Barta's bound for the XY model on a 16-site fragment of the honeycomb lattice

For 16 spins 1/2, H = Σ (SᵢˣSⱼˣ + SᵢʸSⱼʸ) over 17 bonds: 1–5, 2–6, 3–4, 3–7, 4–8, 5–9, 6–7, 6–10, 7–11, 8–9, 8–12, 9–13, 10–15, 11–12, 11–16, 13–14, 15–16. Bound the lowest energy E with total Sᶻ = 0, and the step from E to the lowest energy with Sᶻ = 1.

Bounds are rounded outwards (lower ones down, upper ones up) unless marked “about”, and the stars' minima are rounded down. Errors and the step's range come from the printed bounds.

Rotating the sublattice {3,5,6,8,11,13,15} by π about z (Marshall) makes every exchange element −1/2, so E ≥ min Hψ/ψ for any ψ > 0 on the 12,870 configurations with 8 spins down. If a counts antiparallel bonds, ψ = 1 has Hψ/ψ = −0.5a. As a is at most 16 and averages 17×2×8×8/(16×15) = 136/15, −8 ≤ E ≤ −4.533.

Take ψ = tᵃ with t = 1.19. Exchanging an antiparallel bond's spins adds −½t^(the change in a) to the diagonal energy. The worst configuration at each a:
a | configurations | down spins of the worst | Hψ/ψ
16 | 8 | {1,3,6,8,9,11,14,15} | −½(6t⁻¹ + 4t⁻² + 4t⁻³ + 2t⁻⁴) ≥ −5.619
15 | 32 | {1,4,6,7,9,12,14,15} | −½(3 + 5t⁻¹ + 2t⁻² + 4t⁻³ + t⁻⁴) ≥ −5.744
14 | 116 | {1,4,6,7,9,12,13,15} | −½(t + 3 + 5t⁻¹ + 3t⁻² + 2t⁻³) ≥ −5.849
13 | 380 | {1,6,7,8,9,11,14,15} | −½(t³ + t + 1 + 8t⁻¹ + 2t⁻²) ≥ −6.006
12 | 918 | {1,6,7,8,9,12,14,15} | −½(t³ + 2t + 3 + 5t⁻¹ + t⁻²) ≥ −5.987
11 | 1638 | {1,4,6,7,8,12,14,15} | −½(t⁴ + 3t + 4 + 2t⁻¹ + t⁻²) ≥ −5.982
10 | 2252 | {2,3,5,7,9,11,13,15} | −½(t⁴ + 2t² + 3t + 2 + t⁻¹ + t⁻²) ≥ −5.978
9 | 2448 | {1,2,4,6,8,12,14,15} | −½(t⁴ + t³ + 2t² + 2t + 1 + t⁻¹ + t⁻²) ≥ −5.725
8 | 2242 | {1,4,6,8,10,12,14,15} | −½(t⁴ + t³ + 3t² + 2t + 1) ≥ −5.660
7 | 1556 | {1,2,4,6,8,10,12,14} | −½(2t⁴ + t³ + 2t² + 2t) ≥ −5.455
6 | 836 | {1,2,4,6,8,10,12,15} | −½(2t⁴ + t³ + 2t² + t) ≥ −4.860
5 | 332 | {1,2,5,6,8,9,10,12} | −½(t⁴ + 3t³ + t²) ≥ −4.239
4 | 94 | {1…7,10} | −½(t⁴ + 2t³ + t²) ≥ −3.396
3 | 14 | {1,2,5,6,9,10,13,14} | −½(2t⁴ + t²) ≥ −2.714
2 | 4 | {1,3,4,5,8,9,13,14} | −½(2t³) ≥ −1.686
So E ≥ −6.006. Raising t worsens the row a = 12, and lowering it a = 13. Numerically, those values of a hold 23% and 16% of the true state's weight.

For comparison, a star of d bonds with Sᶻ = m has its lowest level at −Δ/4 − ½√((d+1)²/4 + (Δ² − 1)m²) if |m| ≤ (d − 1)/2, where Δ = 0 is the zz coupling. Its polarized states, at Δd/4, lie higher. H is the sum of the stars of 2 and 3 bonds around {3,5,6,8,11,13,15}, with the minima −½√(1.5² − 1×0.5²) and −4/4, so E ≥ −4×0.708 − 3×1 = −5.832.

The eigenvector certifies −5.29071 ≤ E ≤ −5.29070. Barta's and Rayleigh's bounds, each optimized, with parameters counted after symmetry and errors relative to that upper end:
  tᵃ (1 parameter): −6.001 (13%) and −5.070 (4.2%)
  a factor per bond (15 parameters, 0.2 s): −5.798 (9.6%) and −5.174 (2.2%)
  + pairs at distance 2 (36 parameters, 0.6 s): −5.553 (5.0%) and −5.257 (0.64%)
  + all pairs (80 parameters, 5 s): −5.386 (1.8%) and −5.2867 (0.076%)
Rayleigh's best t is about 1.287, and at its unrounded value Barta's bound is about −6.8.

With 7 spins down, such functions give [−5.337, −5.2111]. So by them alone the step lies between −5.337 + 5.2867 = −0.0503 and −5.2111 + 5.386 = 0.1749, which doesn't even show its sign. That sector's eigenvector certifies [−5.21662, −5.21661], and the two eigenvectors narrow the difference to [0.07408, 0.0741].